An electron and a repulsive charge in a hard sphere with a magnetic field

In atomic units and without spin, H = ½(p + A)² + 1/r, with A = 4(−y, x, 0), in the continuum ball r < 1, with ψ = 0 at its wall. Enclose E, the lowest level with L_z = −1 and odd parity in z. Levels are counted within that sector.

Bounds are rounded outwards (lower ones and floors down, upper ones up). Gaps come from the printed numbers.

Split off U = 8(x² + y²), which is at least 0 in the ball. The rest, including 4L_z, separates, and local energies bound its first levels:
level | orbital | at least
1 | 3d | 14.23
2 | 5g | 30.91
3 | 4d | 39.38

Try f = r²(1 − r)Y(2, −1), where Y(ℓ, m) are normalized spherical harmonics with Condon–Shortley signs.
  (x² + y²)Y(2, −1) = r²[(4/7)Y(2, −1) − (2√6/21)Y(4, −1)], and ⟨r²⟩ = 28/55.
With ⟨½p²⟩ = 18 and ⟨1/r⟩ = 3/2, E ≤ 18 + 1.5 − 4 + 128/55 ≤ 17.83, and the variance is 139.5. Temple's bound E ≥ ⟨H⟩ − variance/(ρ − ⟨H⟩) needs a floor ρ under level 2 but above ⟨H⟩, and 30.91 is one.

To raise it, replace U by sU, so that every level rises with s. A floor ρ for one level then stays valid at larger s. There, each negative root of (H − ρ)v = μ(H − ρ)²v in a basis gives a floor ρ + 1/μ for one of the levels below (Lehmann). With 56 polynomials, and each s chosen beforehand from their Ritz values:
s | floor used | new floors, from level 1 | seconds, given the matrices
1 | 39.38 for level 3 | 16.19, 33.05 | 0.002
With ρ = 33.05 as the floor for level 2, the single function f gives about 17.827 − 139.5/15.22, so E ≥ 8.6. Four orthogonal functions, each normalized, do better:
function | row of H | row of H² | coefficient
r²(1 − r)Y(2, −1) | 17.827, 6.994, −1.011, 0 | 457.343, 840.107, −63.200, −29.361 | 100
r²(1 − r)(r − 7/10)Y(2, −1) | 6.994, 48.087, −0.627, −0.776 | 840.107, 4012.805, −80.752, −139.976 | −23
r⁴(1 − r)Y(4, −1) | −1.011, −0.627, 38.912, 17.987 | −63.200, −80.752, 2398.530, 4437.610 | 3
r⁴(1 − r)(r − 11/14)Y(4, −1) | 0, −0.776, 17.987, 89.298 | −29.361, −139.976, 4437.610, 16456.866 | −1
That mixture has ⟨H⟩ ≈ 171311.437/10539 ≈ 16.255, ⟨H²⟩ ≈ 2815786.701/10539 ≈ 267.178 and variance 2.95, so 16.07 ≤ E ≤ 16.26.

Lehmann's lower bound is Temple's for the best mixture. Here it and Ritz's upper bound use polynomials in r, x, y and z that vanish at the wall, and Δ ≈ 16.9 is the distance to level 2.
degree | functions | Lehmann from 30.91 | Lehmann from 33.05 | Ritz | gap/Δ | seconds, given the matrices
3 | 1 | 7 | 8.6 | 17.9 | 0.55 | 0.003
4 | 2 | 16.05 | 16.08 | 16.29 | 0.012 | 0.003
5 | 4 | 16.08 | 16.11 | 16.23 | 0.0071 | 0.003
6 | 6 | 16.1949 | 16.19571 | 16.19664 | 5.5e-5 | 0.003
7 | 9 | 16.1952 | 16.19576 | 16.19656 | 4.7e-5 | 0.003
9 | 16 | 16.1964378 | 16.1964385 | 16.1964416 | 1.8e-7 | 0.003

The best function has ⟨x² + y²⟩ ≈ 0.237 (f has 0.291), and its largest weights are 0.9973 on Y(2, −1), 0.0026 on Y(4, −1) and 2.0e-6 on Y(6, −1) (uncertified).

Scaling the applied field:
factor | steps in s | level 2's floor before | after | lower | upper
0.1 | 0 | 34.51 | 34.51 | 17.8552 | 17.8553
0.3 | 0 | 33.71 | 33.71 | 17.2171 | 17.2172
0.7 | 0 | 32.11 | 32.11 | 16.4131 | 16.4132
1 | 1 | 30.91 | 33.05 | 16.1964 | 16.1965
1.3 | 1 | 29.71 | 33.26 | 16.2732 | 16.2733